Lowest energy at 5 flux quanta per cell in a hexagonal lattice with plane group p3m1

A spinless charge in the infinite plane has H = (−i∇ − A)² + V, with

V = −0.05 C₁ + 0.05 C₂ + 0.05 C₃
C₁ = sin x − sin y − sin(x − y)
C₂ = cos(2x − y) + cos(x − 2y) + cos(x + y)
C₃ = sin 2x − sin 2y − sin(2x − 2y)

The coordinates are the phases bᵢ·r of the cell's reciprocal basis, so ∇² = ∂x² + ∂x∂y + ∂y², with energies in units of ħ²b₁²/2m. Reciprocal vectors G = (h, j) have integer entries, and |G|² = h² + hj + j². Lengths are in units of 1/b₁. The field B = curl A is uniform, and B times the cell's area is 2π × 5. Bound the bottom E₀ of the spectrum.

Bounds are rounded outwards (lower ones down, upper ones up) unless marked ≈, and the factors exp(−X/2) and √(1 − exp(−X)) below are rounded up. Percentages come from the printed numbers.

The cell's area is 4π²/√0.75, so B ≈ 0.68916112, and without V the Landau levels are (2n + 1)B. Term by term V ≥ −(0.05×3 + 0.05×3 + 0.05×3) = −0.45, and subdividing the cell proves V ≥ v = −0.14. Hence E₀ ≥ B + v ≥ 0.5491. By the diamagnetic inequality, E₀ is also at least its value with no field, which plane waves put above −0.0055. To mix the two, let K = (−i∇ − A)² ≥ B and write H = 0.9K + (0.1K + V). The bracket is at least the bottom of −0.1∇² + V, which plane waves put above −0.0316. So E₀ ≥ 0.9B − 0.0316 ≥ 0.5886, better than either.

Let P project on the lowest Landau level. It turns a wave exp(iG·r) into exp(−X/2) times a unitary, with X = |G|²/2B. These are the waves of V and V²:

wave | G² | sum of coefficients' sizes ≤ | X | exp(−X/2) ≤
C₁ | 1 | 3 | 0.7255 | 0.696
C₂ | 3 | 3 | 2.177 | 0.337
C₃ | 4 | 3 | 2.902 | 0.235
C₄ = cos x + cos y + cos(x − y) | 1 | 3 | 0.726 | 0.696
C₅ = cos 2x + cos 2y + cos(2x − 2y) | 4 | 3 | 2.90 | 0.235
C₆ = cos(3x − 2y) + cos(3x − y) + cos(2x − 3y) + cos(2x + y) + cos(x − 3y) + cos(x + 2y) | 7 | 6 | 5.08 | 0.079
C₇ = sin(3x − 2y) − sin(3x − y) + sin(2x − 3y) − sin(2x + y) − sin(x − 3y) + sin(x + 2y) | 7 | 6 | 5.08 | 0.079
C₈ = cos 3x + cos 3y + cos(3x − 3y) | 9 | 3 | 6.53 | 0.039
C₉ = cos(4x − 2y) + cos(2x − 4y) + cos(2x + 2y) | 12 | 3 | 8.71 | 0.013
C₁₀ = sin(4x − 3y) − sin(4x − y) + sin(3x − 4y) − sin(3x + y) − sin(x − 4y) + sin(x + 3y) | 13 | 6 | 9.43 | 0.009
C₁₁ = cos 4x + cos 4y + cos(4x − 4y) | 16 | 3 | 11.6 | 0.004

So ‖PVP‖ ≤ 0.15×0.696 + 0.15×0.337 + 0.15×0.235 = 0.1902. Each wave leaks out of the level with amplitude √(1 − exp(−X)), so the squared coupling to higher levels is at most (0.15×0.719 + 0.15×0.942 + 0.15×0.973)² ≤ 0.1562. It's also at most ‖PV²P‖, and
V² = 0.01125 − 0.01 C₁ + 0.01 C₂ + 0.005 C₃ − 0.005 C₄ − 0.00375 C₅ − 0.0025 C₆ + 0.005 C₇ + 0.005 C₈ + 0.00375 C₉ − 0.0025 C₁₀ − 0.00125 C₁₁
makes that at most 0.01125 + 0.03×0.696 + 0.03×0.337 + 0.015×0.235 + 0.015×0.696 + 0.01125×0.235 + 0.015×0.079 + 0.03×0.079 + 0.015×0.039 + 0.01125×0.013 + 0.015×0.009 + 0.00375×0.004 ≤ 0.0633. The two blocks of H are at least B − 0.1902 ≥ 0.49896 and 3B + v ≥ 1.92748. The 2×2 matrix with that diagonal and squared coupling 0.0633 gives E₀ ≥ 0.4559, which is no improvement. From above, the level's Gaussian state damps each wave by exp(−X). Centred at (2/3, 4/3)π, where C₁ ≈ 2.598, C₂ ≈ 3.000 and C₃ ≈ −2.598, it gives E₀ ≤ 0.6362.

The unitaries for (1, 0) and (0, 1) commute up to exp(±2πi × 1/5), so they reduce to 5×5 clock and shift matrices, times phases exp(iθ₁) and exp(iθ₂). Now let P keep N levels. At each θ, Ritz's method gives an upper bound. Any E < (2N + 1)B + v is a lower one if no eigenvalue falls below it on subtracting [PV²P − (PVP)²]/[(2N + 1)B + v − E] (Schur). The best state's energy is stationary in θ, so a grid of half-spacing δ misses it by at most ½Σ|V(G)|(|h| + |j|)²δ² ≈ 1.30δ², an allowance that the lower bounds include.

N | (2N + 1)B + v | E₀ ≥ | E₀ ≤ | width/(B − E₀) | allowance for θ | time
1 | 1.93 | 0.6297 | 0.6313 | 2.7% | 2.0×10⁻⁵ | 1.2 s
2 | 3.31 | 0.63044 | 0.63110 | 1.1% | 2.2×10⁻⁶ | 1.8 s
4 | 6.06 | 0.63066 | 0.63085 | 0.33% | 2.2×10⁻⁶ | 2.4 s
8 | 11.58 | 0.630716 | 0.630727 | 0.019% | 2.2×10⁻⁶ | 6.0 s
20 | 28.12 | 0.6307167 | 0.6307189 | 0.0038% | 2.2×10⁻⁶ | 22 s

So 0.6307167 ≤ E₀ ≤ 0.6307189, and the lattice lowers the energy by between 0.0584422 and 0.0584445. The lowest level's upper bound alone finds 99% of the proved 0.0584422. At other fields:

flux quanta | B | E₀ | B − E₀
0 | 0 | [−0.0055, −0.0054] | [0.0054, 0.0055]
3 | 0.413497 | [0.3667, 0.3669] | [0.0465, 0.0468]
5 | 0.68916112 | [0.6307167, 0.6307189] | [0.0584422, 0.0584445]
10 | 1.37832 | [1.3051, 1.3053] | [0.0730, 0.0733]